A dilute three-dimensional Bose gas with two repulsive steps

Spinless bosons fill space, with ħ = mass = 1 and a pair potential v(r) that is 9 up to r = 0.6, 1 up to r = 1 and 0 beyond. We bound the ground-state energy per particle, e, in the thermodynamic limit, at the densities n = 0.0002, n = 5×10⁻⁷, n = 5×10⁻¹² and n = 5×10⁻¹⁵.

Bounds on e are rounded outwards (lower ones down, upper ones up), and the gaps between them come from the printed numbers. Each k² is rounded down.

Solve ∇²f = vf outwards, with sinh(κr)/r and cosh(κr)/r, κ = √v: κ = 3 gives f′/f = 1.502 at r = 0.6 and κ = 1 gives f′/f = 0.6101 at r = 1. Matching 1 − a/r gives the scattering length a = 0.6101/1.6101 = 0.3789. Energies marked * are in units of the dilute limit, 2πna. The mean field would give e* ≤ 2.400.

Dyson's lemma. If −∇²f + vf = k²f has f > 0 and f′ ≥ 0 up to R, then integrating along rays in the other particles' Voronoi cells gives H ≥ k²X/2, where X counts the particles with a neighbour within R. The others form a packing, so their share is at most √2/(nR³) (Hales), and e ≥ k²(1 − share)/2.

From above, take such an f with f′(b) just above 0, scaled to 1 from b on. Its product over pairs has e = (n/2)∫g(v − ½∇²ln f) (Jackson–Feenberg). The bracket is nonnegative, and as f ≤ 1 the pair distribution obeys g ≤ f²/(1 − h)², with h = n∫(1 − f²). So e ≤ e₂/(1 − h)², where e₂ = (n/2)∫(f′² + vf²).

Quantity | n = 0.0002 | n = 5×10⁻⁷ | n = 5×10⁻¹² | n = 5×10⁻¹⁵
na³ | 0.0000109 | 2.72×10⁻⁸ | 2.72×10⁻¹³ | 2.72×10⁻¹⁶
R | 24 | 180 | 8800 | 88000
k² | 0.0000846 | 1.95×10⁻⁷ | 1.66×10⁻¹² | 1.66×10⁻¹⁵
packed share | 0.512 | 0.485 | 0.415 | 0.415
e* ≥ | 0.0433 | 0.0421 | 0.0407 | 0.0407
b | 8 | 60 | 3000 | 30000
h | 0.0125 | 0.00172 | 0.0000429 | 4.29×10⁻⁶
e₂* | 1.0597 | 1.00763 | 1.0002 | 1.0000
e* ≤ | 1.0867 | 1.0112 | 1.0003 | 1.0001

Cells (Lieb–Yngvason). In Neumann cells of side ℓ, keep a share η of the kinetic energy, with gap Δ = ηπ²/(2ℓ²), and turn the rest into UX, with U = (1 − η)k²/2. In the constant state |0⟩ of p particles, let q be the chance that a pair is within R, and q₀ ≤ 1 its value without walls. Then ⟨X⟩ ≥ x = p(q/q₀)(1 − (1 − q₀)^(p−1)), and counting pairs gives ⟨X²⟩/⟨X⟩ ≤ w = min(p, p(p − 1)q[2 + (p − 2)(4q₀ + (p − 3)q)]/x). Since X ≥ X|0⟩⟨0|X/⟨X⟩, the cell's energy Eₚ is at least the smaller root of E² − (Δ + Uw)E + ΔUx, and E₁ = 0. If Eₚ ≥ μp − c up to a p at which Eₚ ≥ μp, superadditivity extends that to all p, and e ≥ μ − c/(nℓ³). The tables show a few p, and their x, w and Eₚ* use unrounded inputs.

n = 0.0002: ℓ = 22, R = 9.2, k² = 0.00157 and η = 0.3 give Δ* = 6.42, U* = 1.15 and q = 0.1818. Take μ* = 0.3234.
p | 2 | 4 | 6
x | 0.3636 | 1.581 | 2.989
w | 2.000 | 4.000 | 6.000
Eₚ* | 0.3204 | 1.190 | 1.943
Eₚ* − μ*p | −0.3264 | −0.1036 | 0.0026
The worst of all p ≤ 6 is p = 2, so e* ≥ 0.3234 − 0.3264/2.1296, which certifies 0.170.

n = 5×10⁻⁷: ℓ = 200, R = 52, k² = 0.00000819 and η = 0.26 give Δ* = 26.9, U* = 2.55 and q = 0.05394. Take μ* = 0.5889.
p | 2 | 4 | 11 | 17
x | 0.1079 | 0.6008 | 4.308 | 8.791
w | 2.000 | 2.906 | 11.00 | 17.00
Eₚ* | 0.2327 | 1.245 | 6.042 | 10.02
Eₚ* − μ*p | −0.9451 | −1.1106 | −0.4359 | 0.0087
The worst of all p ≤ 17 is p = 4, so e* ≥ 0.5889 − 1.1106/4, which certifies 0.311.

n = 5×10⁻¹²: ℓ = 16000, R = 1700, k² = 2.31×10⁻¹⁰ and η = 0.11 give Δ* = 178, U* = 8.64 and q = 0.004445. Take μ* = 1.243.
p | 2 | 10 | 20 | 39 | 57
x | 0.008890 | 0.3921 | 1.615 | 6.011 | 12.39
w | 2.000 | 2.459 | 3.893 | 9.496 | 18.67
Eₚ* | 0.07001 | 3.073 | 12.46 | 42.48 | 71.07
Eₚ* − μ*p | −2.41599 | −9.357 | −12.4 | −5.997 | 0.219
The worst of all p ≤ 57 is p = 20, so e* ≥ 1.243 − 12.4/20.48, which certifies 0.637.

n = 5×10⁻¹⁵: ℓ = 200000, R = 14000, k² = 4.14×10⁻¹³ and η = 0.063 give Δ* = 653, U* = 16.3 and q = 0.001326. Take μ* = 1.546.
p | 2 | 20 | 40 | 95 | 150
x | 0.002653 | 0.4975 | 2.014 | 11.09 | 26.70
w | 2.000 | 2.542 | 4.196 | 14.83 | 35.20
Eₚ* | 0.04117 | 7.708 | 31.03 | 160.7 | 310.0
Eₚ* − μ*p | −3.05083 | −23.212 | −30.81 | 13.83 | 78.1
The worst of all p ≤ 150 is p = 40, so e* ≥ 1.546 − 30.81/40, which certifies 0.775.

Result | n = 0.0002 | n = 5×10⁻⁷ | n = 5×10⁻¹² | n = 5×10⁻¹⁵
e* ≥, cells reoptimized for Temple's Ux(Δ − Uw)/(Δ − Ux) | 0.145 | 0.274 | 0.628 | 0.773
best gap/upper bound | 84% | 69% | 36% | 23%